Anticommutation bounds for Ising bonds with mixed axes on a strip of 5 edge-sharing triangles

With Pauli matrices X, Y, Z on 7 sites, H is the sum of
XᵢXⱼ on i–j = 2–3, 5–6
ZᵢZⱼ on i–j = 1–3, 2–4, 3–5, 4–6, 5–7
YᵢYⱼ on i–j = 1–2, 3–4, 4–5, 6–7
Bound its lowest eigenvalue E₀.

Bounds, including those on the stars' eigenvalues, are rounded outwards (lower ones down, upper ones up). Percentages come from the printed bounds.

The 11 terms alone give E₀ ≥ −11×1 = −11. If strings P anticommute in pairs, (Σ cP)² = Σ c². Split H into such groups, and add up their minima:
  X₂X₃ + Z₁Z₃ + Y₃Y₄ ≥ −√3
  X₅X₆ + Z₅Z₇ + Y₆Y₇ ≥ −√3
  Z₂Z₄ + Y₁Y₂ ≥ −√2
  Z₃Z₅ + Y₄Y₅ ≥ −√2
  Z₄Z₆ ≥ −1
So E₀ ≥ −2×√3 − 2×√2 − 1 ≥ −7.293.

Halving some terms between two groups does better:
  0.5X₂X₃ + Z₁Z₃ + Y₁Y₂ ≥ −1.5
  0.5X₂X₃ + Z₂Z₄ + 0.5Y₃Y₄ ≥ −√1.5
  0.5X₅X₆ + Z₄Z₆ + Y₄Y₅ ≥ −1.5
  0.5X₅X₆ + Z₅Z₇ + Y₆Y₇ ≥ −1.5
  Z₃Z₅ + 0.5Y₃Y₄ ≥ −√1.25
So E₀ ≥ −3×1.5 − √1.5 − √1.25 ≥ −6.843.

Or split H into stars, each with half of each of one site's bonds. Their lowest eigenvalues are at least −0.708 for {1,7}, −0.867 for {2,6}, −1.225 for {3,5} and −1.415 for {4}, so E₀ ≥ −7.015.

From above, take a stabilizer state with Z₁Z₃ = Z₂Z₄ = Z₃Z₅ = Z₄Z₆ = Z₅Z₇ = −1. The other 6 terms average 0, as each anticommutes with one of these (X₂X₃ with Z₁Z₃, X₅X₆ with Z₃Z₅, Y₁Y₂ with Z₁Z₃, Y₃Y₄ with Z₁Z₃, Y₄Y₅ with Z₂Z₄, Y₆Y₇ with Z₄Z₆). So E₀ ≤ −5×1 = −5.

Diagonalization certifies −6.11711 ≤ E₀ ≤ −6.11710. Relative to that upper bound, the groups are 12% off, the stars 15% and the stabilizer state 18%. A moment bound minimizes ⟨H⟩ requiring only ⟨O†O⟩ ≥ 0, for O in the span of 1 and:
  the 21 single Paulis (18 moments after symmetry): no gain over −11
  the 11 terms, knowing only which anticommute (Lovász): E₀ ≥ −6.709, 9.7% off
  the terms, with their true products (25 moments): E₀ ≥ −6.709, 9.7% off
  + all strings on a site or bond (166 moments): E₀ ≥ −6.426, 5.0% off
  + products of touching terms (198 moments): E₀ ≥ −6.194, 1.3% off
  + products of any two terms (246 moments, 0.1 s): E₀ ≥ −6.11766, 0.0092% off

Uncertified means of each type of term:
term | Lovász | last relaxation | a ground state
XX | −0.298 | −0.308 | −0.308
ZZ | −0.745 | −0.757 | −0.758
YY | −0.596 | −0.428 | −0.428